Contact forces on a line: energy bounds for AAABBB with masses 6 : 1

Particles on a continuous line, at zero total momentum, have H = Σpᵢ²/2mᵢ − Σgᵢⱼ δ(xᵢ − xⱼ), with ħ = 1, masses m_A = 6 and m_B = 1, and couplings g_AA = 3, g_AB = 2 and g_BB = 2. Like particles are bosons. Bound the bottom E of the spectrum of AAABBB, and test its stability.

Bounds given as decimals are rounded outwards (lower ones down, upper ones up), and decimal values of ε down. Percentages come from the printed numbers.

Pairs. If the kinetic energy is shared out as Σaᵢⱼpᵢⱼ², with pᵢⱼ conjugate to xᵢ − xⱼ, each attractive pair contributes at least −g²/4a. With μ the reduced mass, the naive a = 1/(10μ) drops the pairs' overall motion, and Hall and Post's a = (mᵢ + mⱼ)/(2μΣm) does not. Their optimized version also mixes spectators' momenta into each pᵢⱼ (particles are numbered alphabetically). Percentages are gaps to the best upper bound, relative to its size.
The attractive pairs AA, AB and BB get a = (1/30, 7/60, 1/5) and E ≥ 3 × (−135/2) + 9 × (−60/7) + 3 × (−5) = −4125/14 (161%), or a = (2/21, 7/36, 2/21) and E ≥ 3 × (−189/8) + 9 × (−36/7) + 3 × (−21/2) = −8325/56 (32%). With p₁₂ = (p₁ − p₂)/2, p₁₄ = (p₁ − p₄)/2 + (29/72)(p₂ + p₃) + (25/72)(p₅ + p₆) and p₄₅ = (p₄ − p₅)/2, the shares can be a = (0.1051, 0.1575, 0.2144), rounded down, and E ≥ −135.4 (20%).

Orderings. Cut space into the orderings of the particles, and split each contact's g into shares y and y′ for the two orderings that meet there. In one ordering, give the particles numbers u that step up by y from left to right. Completing the squares |∂ᵢΨ + 2mᵢuᵢΨ|², with Σmu shifted to 0, absorbs those shares and leaves the energy ε = −2[Σmu² − (Σmu)²/Σm], so E ≥ min ε. One choice is y = g/2. Another is Barta's, 2mᵢuᵢ = −∂ᵢ ln ψ for ψ = exp(−Σκᵢⱼ|xᵢ − xⱼ|) with κ = μg, and then ε is ψ's local energy. Mirror images are counted together.
Here κ = 9 (AA), 12/7 (AB) and 1 (BB).
ordering | ε for y = g/2 | 2mu from ψ | its ε
AAABBB | −121 | −162/7, −36/7, 90/7, 22/7, 36/7, 50/7 | −730/7
AABABB | −2425/21 | −162/7, −36/7, −2/7, 114/7, 36/7, 50/7 | −754/7
AABBAB | −3205/21 | −162/7, −36/7, −2/7, 12/7, 138/7, 50/7 | −5206/49
AABBBA | −205 | −162/7, −36/7, −2/7, 12/7, 26/7, 162/7 | −4894/49
ABAABB | −2386/21 | −162/7, −26/7, −12/7, 114/7, 36/7, 50/7 | −5518/49
ABABAB | −820/7 | −162/7, −26/7, −12/7, 12/7, 138/7, 50/7 | −778/7
ABABBA | −3400/21 | −162/7, −26/7, −12/7, 12/7, 26/7, 162/7 | −5134/49
ABBAAB | −3127/21 | −162/7, −26/7, −12/7, 12/7, 138/7, 50/7 | −778/7
BAAABB | −307/3 | −50/7, −138/7, −12/7, 114/7, 36/7, 50/7 | −5830/49
BAABAB | −739/7 | −50/7, −138/7, −12/7, 12/7, 138/7, 50/7 | −5758/49
Halving is limited by AABBBA, where u = (0, 3/2, 5/2, 7/2, 9/2, 11/2) and E ≥ −2[935/4 − (105/2)²/21] = −205 (82%). Barta's choice is limited by BAAABB, and gives E ≥ −5830/49 (5.4%).

Best shares. Maximizing min ε, with y + y′ ≥ g at each contact, is a convex problem, whose solution is rounded here. The last column compares its multipliers with the orderings' probabilities in the best one-term trial state, each rounded so that they add up to 1.
ordering | y | ε | probability
AAABBB | 1.5, 1.5, 0.772, 1, 1 | −113.1 | 0.152 / 0.165
AABABB | 1.5, 0.61, 1.228, 1.306, 1 | −113.1 | 0.088 / 0.091
AABBAB | 1.5, 0.516, 1, 0.694, 1.819 | −113.1 | 0.040 / 0.041
AABBBA | 1.5, 0.42, 1, 1, 0.181 | −113.1 | 0.011 / 0.012
ABAABB | 0.425, 1.39, 1.5, 1.266, 1 | −113.1 | 0.096 / 0.098
ABABAB | 0.342, 1.484, 1.112, 0.734, 1.784 | −113.1 | 0.044 / 0.044
ABABBA | 0.256, 1.58, 1, 1, 0.216 | −113.1 | 0.013 / 0.012
ABBAAB | 0.302, 1, 0.888, 1.5, 1.744 | −113.1 | 0.044 / 0.044
BAAABB | 1.575, 1.5, 1.5, 1.168, 1 | −113.1 | 0.353 / 0.341
BAABAB | 1.658, 1.5, 1, 0.832, 1.698 | −113.1 | 0.159 / 0.152
So E ≥ −113.1, and with six decimals in y, E ≥ −113.05 (0.12%, 0.09 s).

Upper bounds. The state exp(−Σ c × gap between neighbours) is continuous if each rate c depends only on the two groups that the gap separates, and an ordering then has weight Π1/c, as does its mirror image.
Barta's ψ has c = 162/7 (A|AABBB), 50/7 (B|AAABB), 198/7 (AA|ABBB), 188/7 (AB|AABB), 86/7 (BB|AAAB), 108/7 (AAA|BBB) and 200/7 (AAB|ABB), and the weighted mean of its ε gives E ≤ −112.7. Rates (24, 6.9, 29, 27, 12, 16, 29) give −112.81, and a sum of six such terms gives −112.91 (2.8 s).

Result. The same method bounds the fragments, whose energies are the break-up thresholds. For the whole cluster, −113.05 ≤ E ≤ −112.91. The thresholds obey E(AAABB) ≥ −87.03, E(AAAB) + E(BB) ≥ −68.66, E(BBB) + E(AAA) ≥ −58.00 and E(AABBB) ≥ −45.57, and the rest are no lower than the last, so AAABBB is stable by at least 25.